Exactly solvable pieces for the mixed-spin (1/2, 1) Heisenberg model on the two-sublattice square-hexagon-dodecagon lattice, J = (1/4, 1, −3/4)

Spins 1/2 (A sites) and 1 (B sites) sit on the infinite square-hexagon-dodecagon lattice (4.6.12). Its 2D cell has twelve sites (A1 to A6, B1 to B6), and B5(0,1) is B5 shifted by (0,1) cells. Each cell's 18 bonds form three symmetry classes:
class 1, J₁ = 1/4: A1–B2, A2–B1, A3–B3, A4–B4, A5–B6, A6–B5 (making dimers)
class 2, J₂ = 1: A1–B1, A2–B2, A3–B5, A4–B6, A5–B4, A6–B3 (making dimers)
class 3, J₃ = −3/4: A1–B3, A2–B5(0,1), A3–B4, A4–B2, A5–B1(1,−1), A6–B6(−1,0) (making dimers)
H = Σ J Sᵢ·Sⱼ counts each bond once, with ħ = 1. Bound the ground-state energy per site, e.

Decimal bounds are rounded outwards (lower ones down, upper ones up). Gaps and percentages come from the printed numbers.

Let cₖ be the mean of ⟨S·S⟩ over class k. The classes have 1/2, 1/2 and 1/2 bonds per site, so e = (1/8)c₁ + (1/2)c₂ − (3/8)c₃. An operator inequality on a small piece, averaged over its symmetry copies, constrains c₁, c₂ and c₃ in any state. Minimizing e under such constraints gives a lower bound. A piece's sites are numbered as listed, and a sum of spins shares its letter with its quantum number.

Single bonds allow −1 ≤ c₁, c₂, c₃ ≤ 1/2 for spins 1/2 and 1, so e ≥ −13/16, with the optimum c = (−1, −1, 1/2).

Stars.
(a) On the two-arm star {A1, B1, B2}, K = S₂+S₃ and T = S₁+K give S₁·K = (1/2)T(T+1) − (1/2)K(K+1) − 3/8, with minimum −3/2 at (K, T) = (2, 3/2) (next −1 at (1, 1/2), then 0 at (0, 1/2)). Its bonds 1–3 (class 1) and 1–2 (class 2) give c₁ + c₂ ≥ −3/2, which the last optimum's −2 violates.
By c₂ ≥ −1, c₃ ≤ 1/2 and (a), e = (3/8)c₂ + (3/8)(−c₃) + (1/8)(c₁ + c₂) ≥ −3/8 − 3/16 − 3/16 = −3/4, now at c = (−1/2, −1, 1/2).

Complete multipartite pieces.
(b) On the square {A1, A2, B1, B2} (opposite corners first), K = S₁+S₂, L = S₃+S₄ and T = K+L give K·L = (1/2)T(T+1) − (1/2)L(L+1) − (1/2)K(K+1), with minimum −3 at (K, L, T) = (1, 2, 1) (next −2 at (1, 1, 0)). Its bonds 1–4, 2–3 (class 1) and 1–3, 2–4 (class 2) give 2c₁ + 2c₂ ≥ −3, which the last optimum's −3 just meets.
They gain nothing, as c = (−1/2, −1, 1/2) still satisfies the one inequality kept for these pieces.

Trial states give upper bounds.
Point the spins in a plane, with A1 at 0°, A2 at 45°, A3 at 120°, A4 at 240°, A5 at 285°, A6 at 165°, B1 at 180°, B2 at 225°, B3 at 345°, B4 at 105°, B5 at 300°, B6 at 60°, and turn them by 240° and 120° per cell along the two axes. Then c₁ = (1/2)cos 135°, c₂ = (1/2)cos 180° and c₃ = (1/2)cos 15°, so e ≤ −0.4753.
Put A3, A4, A6, B1, B2 and B4 down and A1, A2, A5, B3, B5 and B6 up, reversing with each step along the first axis. Then 4 of 6, 6 of 6 and 0 of 6 bonds are antiparallel, so c = (−1/6, −1/2, 1/2) and e ≤ −11/24 < −0.4583.
On each antiparallel bond of class 2, with i up and j down, now apply exp(−2iθ SˣᵢSʸⱼ), and write s = sin θ, u = cos θ. These gates commute, and a partner of spin S shortens a site's mean spin by u^(2S). Summing 2S over a site's partners gives m = 2 (A1, A2, A3, A4, A5, A6) and 1 (B1, B2, B3, B4, B5, B6). With g = uᵐ⁻¹, a gated bond's ⟨S·S⟩ is multiplied by gᵢgⱼ + s(gᵢ + gⱼ), and any other's by u^(2S) for each partner that its ends don't share:
  c₁ = −(1/6)u³
  c₂ = −(1/2)u − (1/2)s − (1/2)su
  c₃ = (1/2)u³
At s = 0.48, c ≈ (−0.1125, −0.8892, 0.3376) and e ≤ −0.5852.
Or isolate the bonds {A1, B1}, {A2, B2}, {A3, B5}, {A4, B6}, {A5, B4} and {A6, B3}, repeated in every cell. Rotation-averaged ground states make all other bonds vanish. So e ≤ (−6 × 1)/12 = −1/2 = −0.5.

Each row keeps the pieces above it, except in the last column. Gaps run from the exact fractions above to the −0.5852 of the gated state, relative to its magnitude.
pieces added | inequalities kept for these pieces (the strongest for each left side) | e ≥ | gap | e ≥ from these and single bonds
single bonds | 6 | −0.8125 | 39% | −0.8125
stars | 4 | −0.7500 | 28% | −0.7500
complete multipartite pieces | 1 | −0.7500 | 28% | −0.7500
The last column also rests on:
  for complete multipartite pieces, e = (3/8)c₂ + (3/8)(−c₃) + (1/16)(2c₁ + 2c₂) ≥ −3/8 − 3/16 − 3/16 = −3/4
Of the inequalities kept in all rows together, three aren't printed above, as no bound in the table needs them.

So −0.7500 ≤ e ≤ −0.5852. The gated state leaves slack 0.1108 in c₂ ≥ −1, 0.1624 in c₃ ≤ 1/2 and 0.4983 in (a). Multiplied by 3/8, 3/8 and 1/8, that is 25%, 37% and 38% of the gap of 0.1648. With e ≤ −0.5852, the inequalities above force c₁ ≥ −0.940; c₂ ≤ −0.560; c₃ ≥ 0.060. Separable pairs have c₂ ≥ −1/2, so there are entangled bonds in class 2.

Varying J₁ alone needs no new inequality. The bound is then a broken line:
J₁ | optimal c | e ≥
0 to 1 | (−1/2, −1, 1/2) | −11/16 − (1/4)J₁
1 to 2 | (−1, −1/2, 1/2) | −7/16 − (1/2)J₁